Two-sided bounds on the ionization energies of fulminic acid

Fulminic acid, HCNO, is linear, in the order H–C–N–O along z. It has C–H = 1.07 Å, C–N = 1.17 Å and N–O = 1.20 Å. Ĥ is the Coulomb Hamiltonian of 10 electrons (12 more are frozen) in 8 orbitals: 7σ² 1π⁴ 2π⁴ of Hartree–Fock (RHF) in cc-pVDZ, and the span of their 3 most occupied MP2 natural virtuals. Its rounded integrals define a finite-basis problem, not the continuum one. Energies are in eV, with totals counted from E(RHF) = −167.642 Eh. The Fock levels are 7σ −19.76 (70% on O), 1π −18.36 (52% on N), 2π −10.90 (54% on O), 3π 7.92 (45% on C) and 8σ 22.21 (56% on O). Percentages are uncertified weights of orbitals on atoms and, below, of vectors in excitations i → a of the RHF determinant (only the largest are listed).

ψ is the lowest of 326 ¹A₁ states (in C₂v). Bound the vertical ionization energies I₁ ≤ I₂ ≤ …, counted within each symmetry, to ²B₂ states of HCNO⁺ in the same orbitals, with trial spaces of up to n + 1 holes and n particles (1h, 2h1p, …) and sharp floors under higher levels. Bounds are rounded outwards. Widths are taken from the printed bounds; other table entries, intermediate steps and diagnostics use unrounded values.

As exceptions, the intervals for I + ε and comparisons between bounds come from the printed numbers. In the tables, the Ritz value θ₁ is an upper bound, and so is rounded up.

A converged Temple bound fixes ψ's energy at −3.4675. Counted from there, Ritz values θ_j are upper bounds on I_j. Let W be the Gram matrix of their residuals, with W₁₁ = σ₁². Let β_m be level m + 1, rounded down after an untimed diagonalization and proved by a Cholesky factorization, so that I_(m+1) ≥ β_m. If θ_m < β_m, the eigenvalues of the m×m matrix θ_j δ_jk − W_jk/√((β_m − θ_j)(β_m − θ_k)) are lower bounds on I₁ to I_m (Lehmann; Temple for m = 1).

²B₂ has 602 states, beginning with 89% 2π hole, 71% 1π hole, 84% 2π² → 3π and 88% 2π² → 3π, and β₁ = 16.18, β₂ = 18.29 and β₃ = 18.85. The bare 2π hole has θ = 10.902 + 3.468, and 29% of its variance is from 2h1p terms; its largest part is 20% 1π² 2π → 3π². At 4h3p, θ₁ = 10.466, θ₂ = 16.301, W₁₁ = 5.921, W₂₂ = 9.073 and |W₁₂| = 2.075. Temple gives I₁ ≥ 10.466 − 5.921/(16.18 − 10.466) ≈ 9.42. For m = 2 the diagonal is 10.466 − 5.921/7.824 = 9.71 and 16.301 − 9.073/1.989 = 11.74, and the coupling 2.075/√(7.824×1.989) = 0.526, so I₁ ≥ 9.58 and I₂ ≥ 11.86.
space | size | ms | θ₁ | σ₁ | I₁ ≥ (m = 1) | I₁ ≥ (m = 2) | I₁ ≥ (m = 3) | I₂ without β₁
1h | 2 | 1 | 14.37 | 13.3 | −83.54 | – | – | ≤ 21.84
2h1p | 23 | 2 | 12.68 | 10.0 | −16.02 | – | – | ≤ 19.10
3h2p | 123 | 2 | 10.69 | 4.51 | 6.97 | 0.07 | – | [8.15, 16.69]
4h3p | 327 | 7 | 10.47 | 2.43 | 9.42 | 9.58 | 6.43 | [11.86, 16.31]
5h4p | 517 | 22 | 10.401 | 0.701 | 10.315 | 10.337 | 10.341 | [15.67, 16.20]
6h5p | 590 | 28 | 10.3963 | 0.197 | 10.3895 | 10.3913 | 10.3916 | [16.163, 16.182]
At 6h5p, m = 3 is 1.4 times as tight as Temple. At 4h3p, m = 3 is 3.8 times looser than Temple.

The best bounds, including those from β, compare with Koopmans' theorem (ε is the Fock level, as rounded) as follows, for the distinct tabulated levels enclosed to within 2 eV:
state | largest part | I | width/I | Koopmans' −ε | I + ε
1 ²B₂ | 89% 2π hole | [10.3916, 10.3963] | 0.045% | 10.90 | [−0.5084, −0.5037]
2 ²B₂ | 71% 1π hole | [16.18, 16.182] | 0.012% | 18.36 | [−2.180, −2.178]